Combining N-representability conditions on a budget: 4 electrons in 6 orbitals of the molecule BB=C with its B1–B2 bond stretched to 3.10 Å

The molecule CH₄B₂ (SMILES BB=C, with its heavy atoms numbered from the left), with its B1–B2 bond stretched from 1.58 to 3.10 Å. It lies in the yz plane. Bond lengths in Å: B1–H4 1.18. We keep 4 electrons in 6 localized RHF/6-31G orbitals, and freeze the other 16. Filled in the mean field: 1 = σ(B1–H4), 2 = σ(B1–B2). Empty: 3 = px(B1), 4 = py(B2), 5 = σ*(B1–B2), 6 = σ*(B1–H4).

H = Σ h_pq E_pq + ½ Σ (pq|rs)(E_pq E_rs − δ_qr E_ps), where E_pq = a_p†a_q + b_p†b_q, and a and b annihilate up and down electrons. Our bounds are for this finite model, defined by these rounded integrals, with h_pq = h_qp, (pq|rs) = (qp|rs) = (rs|pq) and all others zero. Repulsion integrals under 4 were replaced by their mean field. All energies are in millihartree.
h11 = −1754, h22 = −1221, h33 = −1260, h44 = −743, h55 = −1167, h66 = −940, h12 = −27, h14 = −6, h15 = −19, h16 = −24, h24 = 9, h25 = −141, h26 = −47, h46 = 20, h56 = −80
(11|11) = 632, (11|22) = 245, (11|33) = 414, (11|44) = 146, (11|55) = 319, (11|66) = 591, (22|22) = 396, (22|33) = 279, (22|44) = 342, (22|55) = 380, (22|66) = 252, (33|33) = 481, (33|44) = 163, (33|55) = 355, (33|66) = 411, (44|44) = 483, (44|55) = 302, (44|66) = 150, (55|55) = 418, (55|66) = 325, (66|66) = 596
(12|12) = 10, (13|13) = 39, (15|15) = 21, (16|16) = 143, (23|23) = 15, (24|24) = 41, (25|25) = 128, (26|26) = 12, (35|35) = 23, (36|36) = 29, (45|45) = 24, (56|56) = 20
(11|12) = −13, (11|14) = 6, (11|15) = −13, (11|16) = −46, (11|24) = −5, (11|25) = 96, (11|26) = 37, (22|12) = 13, (22|15) = 19, (22|16) = 37, (22|25) = −38, (22|26) = −9, (22|56) = 11, (33|12) = 9, (33|16) = 74, (33|25) = 108, (33|26) = 9, (33|56) = −11, (44|12) = 4, (44|15) = 12, (44|16) = 14, (44|25) = −121, (44|26) = −14, (44|56) = 13, (55|12) = 14, (55|15) = 17, (55|16) = 59, (55|25) = 22, (66|12) = −12, (66|14) = 5, (66|15) = −10, (66|16) = −63, (66|25) = 97, (66|26) = 34
(12|15) = 13, (12|16) = 19, (12|25) = 7, (12|26) = 4, (12|56) = 9, (13|23) = 12, (13|35) = 11, (13|36) = 31, (15|16) = 10, (15|26) = 7, (15|56) = 16, (16|25) = 25, (16|26) = −11, (16|56) = −4, (23|35) = 17, (23|36) = 10, (24|45) = −31, (25|26) = 12, (25|56) = −9, (26|56) = 11, (35|36) = 8

What is the best lower bound on the energy E of the lowest singlet that we can find, if the conditions that we add to P, Q and G may cost 400 in all? The variational 2-RDM (two-electron reduced density matrix) lower bound, or bootstrap, is a semidefinite program. Its unknowns are the one- and two-body moments (expectation values), and it minimizes ⟨H⟩ under conditions that the true state meets. The moments that it finds, the minimizer, need not be those of any state. They can be taken real, and averaged over spin rotations and the changes of orbitals' signs that leave H unchanged. We start with the sum rules ⟨N⟩ = 4, ⟨E_pq N⟩ = 4⟨E_pq⟩ and ⟨S²⟩ = 0, and with ⟨O†O⟩ ≥ 0 for every O that removes two electrons (the P condition), adds two (Q) or moves one (G).

For orbital 1, say, n1 = E11, m1 = 2 − n1, S1 is its spin, and z1, s1 and d1 project on zero, single and double occupation. A configuration lists the number of electrons in each orbital. The upper bound comes from a trial state, here the lowest singlet eigenvector, at −4021.371. Its main configurations, with their weights rounded down, are 220000 89.1%, 200020 8.6%, 020002 0.68%, 210010 0.50%, 200011 0.29%, 200200 0.16%. Numbers are computed in floating point unless they are called proved. Proved bounds are rounded outwards. Unproved energies and gains can be off by 1 in their last digit, as we round them so that they add up. Working uses the printed numbers, an expectation value given without working uses the unrounded moments, and a 0 may be a small number rounded.

P, Q and G give −4023.466, which leaves a gap of 2.095. We show a few of the moments, rounded, in units of 10⁻⁴. We mostly pick ones that differ a lot from the trial state's, or that a test below depends on.
moment | meaning | trial state | minimizer
d3 | px(B1) doubly occupied | 27 | 53
n3 | electrons in px(B1) | 55 | 115
m1m2 | holes in σ(B1–H4) times holes in σ(B1–B2) | 61 | 245
m2n3 | holes in σ(B1–B2) times electrons in px(B1) | 40 | 166
S2·S3 | spin correlation of σ(B1–B2) and px(B1) | 0 | −18
E61² | a pair from σ(B1–H4) to σ*(B1–H4) | −1725 | −1787
E51E62 | electrons from σ(B1–H4) to σ*(B1–B2) and from σ(B1–B2) to σ*(B1–H4) | −87 | −373
Against the trial state, the minimizer changes the terms of H that move no electrons by +2.95. Among the others, it saves most on moving a pair from σ(B1–H4) to σ*(B1–H4) (−0.88), then two electrons from σ(B1–H4) and σ(B1–B2) to σ*(B1–B2) and σ*(B1–H4) (−0.88), then a pair from σ(B1–H4) to px(B1) (−0.81).

Erdahl's T1 condition is ⟨O†O + OO†⟩ ≥ 0 for any sum O of products of three annihilators. The three-body terms cancel. T2 is like T1, but for products of a creator followed by two annihilators. The negative eigenvalues of the whole T1 matrix, over spin orbitals, add up to −331 in those units, with most weight on products of the orbitals 156 (13%), 125 (11%), 136 (11%) and 225 (9%). Those of T2 add up to −2523, led by 2†16 (6%), 6†13 (4%), 5†25 (4%) and 1†12 (4%).

To find the numbered tests, we scan thousands of simple inequalities at the minimizer, and pick a few that it breaks, favouring short ones with a large estimated gain.

(1) The spin of σ(B1–B2) can couple to px(B1) only while that holds one electron, and S2·S3 is −¾ in a singlet and ¼ in a triplet. So S2·S3 ≥ −¾ s3.
⟨¾ s3 + S2·S3⟩ = ¾(9) + (−18) = −11.25, which is impossible. The trial state gives 0.

(2) An odd number of electrons in σ(B1–B2) leaves a net spin. With Y = m2 − 1 and T = S2 + 2 S3 + 2 S4, Y + 2Tz is odd, so its square is at least 1, and averaging over rotations gives 3Y² + 4T² ≥ 3.
⟨Y²⟩ = ⟨1 − m2 + 2 z2⟩ = 10000 − 1985 + 2(935) = 9885
⟨T²⟩ = ⟨¾ s2 + 3 s3 + 3 s4 + 4 S2·S3 + 4 S2·S4 + 8 S3·S4⟩ = ¾(114) + 3(9) + 3(1) + 4(−18) + 4(0) + 8(0) = 43.5
⟨3Y² + 4T² − 3⟩ = 3(9885) + 4(43.5) − 30000 = −171, which is impossible. The trial state gives 2.7.

(3) W = S2·S3 − S3·S6 vanishes unless px(B1) has an unpaired electron. If only orbital 2 has one too, W ≥ −¾, and if only 6 has, W ≥ −¼. If both have, W is 0 in the quartet and ±½√3 in the doublets. So, rounding down, W ≥ −⅞ s3.
⟨⅞ s3 + S2·S3 − S3·S6⟩ = ⅞(9) + (−18) − 4 ≈ −14.1, which is impossible. The trial state gives 0.

(4) The spin of px(B1) can't pair fully with σ(B1–B2) and py(B2) at once. They have spin j ≤ 1, and its product with a spin ½ is at least −(j + 1)/2. So S3·(S2 + S4) ≥ −s3.
⟨s3 + S2·S3 + S3·S4⟩ = 9 + (−18) + 0 = −9, which is impossible. The trial state gives 0.

T2′ extends T2 by letting each of its two squares add its own single annihilators, on any of the same orbitals, to O. Braces limit O to some orbitals. Three sets in braces give the orbitals for each of O's three factors. We can ask that a few orbitals have a positive reduced density matrix, with only the electron numbers and spins that the other orbitals can complete. Its higher moments are new unknowns, shared with any other condition on those orbitals.
A condition's cost is its number of Lagrange multipliers: one for an equation or inequality, and r(r + 1)/2 for each spin block with r rows, which makes 2034 for P, Q and G. Its least eigenvalue is that of its matrix at the current minimizer, in the moments' units, with a row for each distinct product of operators. Its gain is the rise in the bound when we add it and solve again. A density matrix has a row for each allowed state. Higher moments are chosen to make the least eigenvalue as large as possible, even where kept conditions share them.
These are the candidates, each tried on its own. Some come from the tests. The others are of types drawn at random, with any orbitals picked from many choices for a large estimated gain, at this minimizer or at the one with another candidate added.
condition | cost | least eigenvalue | gain
(a) density matrix of {2,3} | 15 | −1.8 | 0.100
(b) T2′ on {2,3} | 81 | −7.0 | 0.100
(c) density matrix of {2,3,6} | 91 | −1.2 | 0.127
(d) density matrix of {1,5,6} | 91 | −2.1 | 0.318
(e) T2′ on {3}†{3}{2,5,6} | 111 | −13 | 0.149
(f) T2 on {5,6}†{1,2}{5,6} | 172 | −11 | 0.125
(g) T2 on {1,2}†{1,2}{5,6} | 172 | −21 | 0.417
(h) T2 on {1,2,6}†{1}{2,5,6} | 216 | −23 | 0.434

Do the gains add? We try some pairs.
conditions | cost | sum of their gains | gain together
(a) and (b) | 96 | 0.200 | 0.100
(a) and (d) | 106 | 0.418 | 0.406
(b) and (c) | 172 | 0.227 | 0.127
(b) and (e) | 192 | 0.249 | 0.149
(b) and (f) | 253 | 0.225 | 0.206
(b) and (g) | 253 | 0.517 | 0.452
(b) and (h) | 297 | 0.534 | 0.450
(c) and (d) | 182 | 0.445 | 0.447
(c) and (e) | 202 | 0.276 | 0.150
(c) and (f) | 263 | 0.252 | 0.230
(d) and (g) | 263 | 0.735 | 0.673
(f) and (h) | 388 | 0.559 | 0.537
Of these pairs, (c) and (e) overlap most, by 0.126. No pair gains much more than its parts.

These are all the combinations that fit the budget and leave no room for another candidate.
conditions | cost | sum of their gains | gain together
(a), (b), (c), (d) and (e) | 389 | 0.794 | 0.481
(a), (b), (c) and (f) | 359 | 0.452 | 0.230
(a), (b), (c) and (g) | 359 | 0.744 | 0.462
(a), (b), (d) and (f) | 359 | 0.643 | 0.443
(a), (b), (d) and (g) | 359 | 0.935 | 0.706
(a), (b), (e) and (f) | 379 | 0.474 | 0.254
(a), (b), (e) and (g) | 379 | 0.766 | 0.475
(a), (b) and (h) | 312 | 0.634 | 0.450
(a), (c), (d) and (f) | 369 | 0.670 | 0.464
(a), (c), (d) and (g) | 369 | 0.962 | 0.722
(a), (c), (e) and (f) | 389 | 0.501 | 0.254
(a), (c), (e) and (g) | 389 | 0.793 | 0.482
(a), (c) and (h) | 322 | 0.661 | 0.454
(a), (d), (e) and (f) | 389 | 0.692 | 0.499
(a), (d), (e) and (g) | 389 | 0.984 | 0.730
(a), (d) and (h) | 322 | 0.852 | 0.657
(a), (e) and (h) | 342 | 0.683 | 0.477
(a), (f) and (g) | 359 | 0.642 | 0.506
(b), (c) and (h) | 388 | 0.661 | 0.454
(b), (d) and (h) | 388 | 0.852 | 0.657
(c), (d) and (h) | 398 | 0.879 | 0.687
(f) and (h) | 388 | 0.559 | 0.537
(g) and (h) | 388 | 0.851 | 0.557
We keep (a), (d), (e) and (g). Adding up the separate gains would have made the same choice.

The gap is now 1.365. What is still wrong with the minimizer?
moment | meaning | trial state | minimizer
m1m2 | holes in σ(B1–H4) times holes in σ(B1–B2) | 61 | 230
m1n3 | holes in σ(B1–H4) times electrons in px(B1) | 80 | 181
m2n6 | holes in σ(B1–B2) times electrons in σ*(B1–H4) | 105 | 231
n3n6 | electrons in px(B1) times electrons in σ*(B1–H4) | 1 | 77
E31² | a pair from σ(B1–H4) to px(B1) | −723 | −933
Against the trial state, the minimizer changes the terms of H that move no electrons by +2.24. Among the others, it saves most on moving a pair from σ(B1–H4) to px(B1) (−0.82), then two electrons from σ(B1–H4) and σ(B1–B2) to σ*(B1–B2) and σ*(B1–H4) (−0.64), then an electron from σ(B1–B2) to σ*(B1–B2) (−0.49).

The negative eigenvalues of T1 add up to −214, led by 113 (20%), 126 (12%), 116 (10%) and 156 (8%). Those of T2 add up to −1646, led by 6†13 (8%), 3†16 (4%), 2†16 (4%) and 1†12 (4%).

(5) This tests the amplitude for moving a pair from σ(B1–H4) to σ*(B1–H4) with the T2 operators u = E61a3, v = E16a3 and w = E52a3, writing (u,v) for ⟨u†v + vu†⟩.
(u,u) = ⟨n3 − ½ m1n3 + ½ m1n6 − ½ n3n6 − 2 S1·S6⟩ = 94 − ½(181) + ½(358) − ½(77) − 2(−2) = 148
(v,v) = ⟨2 − m1 − n3 − n6 + ½ m1n3 + ½ m1n6 + ½ n3n6 − 2 S1·S6⟩ = 20000 − 236 − 94 − 212 + ½(181) + ½(358) + ½(77) − 2(−2) = 19770
(w,w) = ⟨n3 − ½ m2n3 + ½ m2n5 − ½ n3n5 − 2 S2·S5⟩ = 94 − ½(120) + ½(3643) − ½(38) − 2(−41) = 1918.5
(u,v) = ⟨E61²⟩ = −1747
(u,w) = ⟨E61E25⟩ = 188
(v,w) = ⟨E61E52⟩ = −505
For O = 12u + v − w, (O,O) = 144(148) + 19770 + 1918.5 + 24(−1747) − 24(188) − 2(−505) = −2429.5, which is impossible. The trial state gives 3713.

Leaving out each addition in turn would lose 0.000, 0.255, 0.024 and 0.250. So the density matrix of {2,3} could now be dropped. For comparison, P, Q and G would leave 0.813 with all of T1 at a cost of 2695, or 0.017 with all of T2′ at a cost of 30201.

For the conditions that we kept, the Lagrange multipliers write H as a constant plus terms with nonnegative expectation values (a sum-of-squares certificate, too long to print). Rounding them and the trial state, checking in exact arithmetic and rounding the result outwards proves −4022.737 ≤ E ≤ −4021.370.
Evaluating the certificate in the trial state shows where the remaining gap is, rounded so as to add up: 0.297 in P, 0.125 in Q, 0.642 in G, 0.104 in the density matrix of {1,5,6} and 0.197 in T2 on {1,2}†{1,2}{5,6}. The other conditions have under 0.001 each.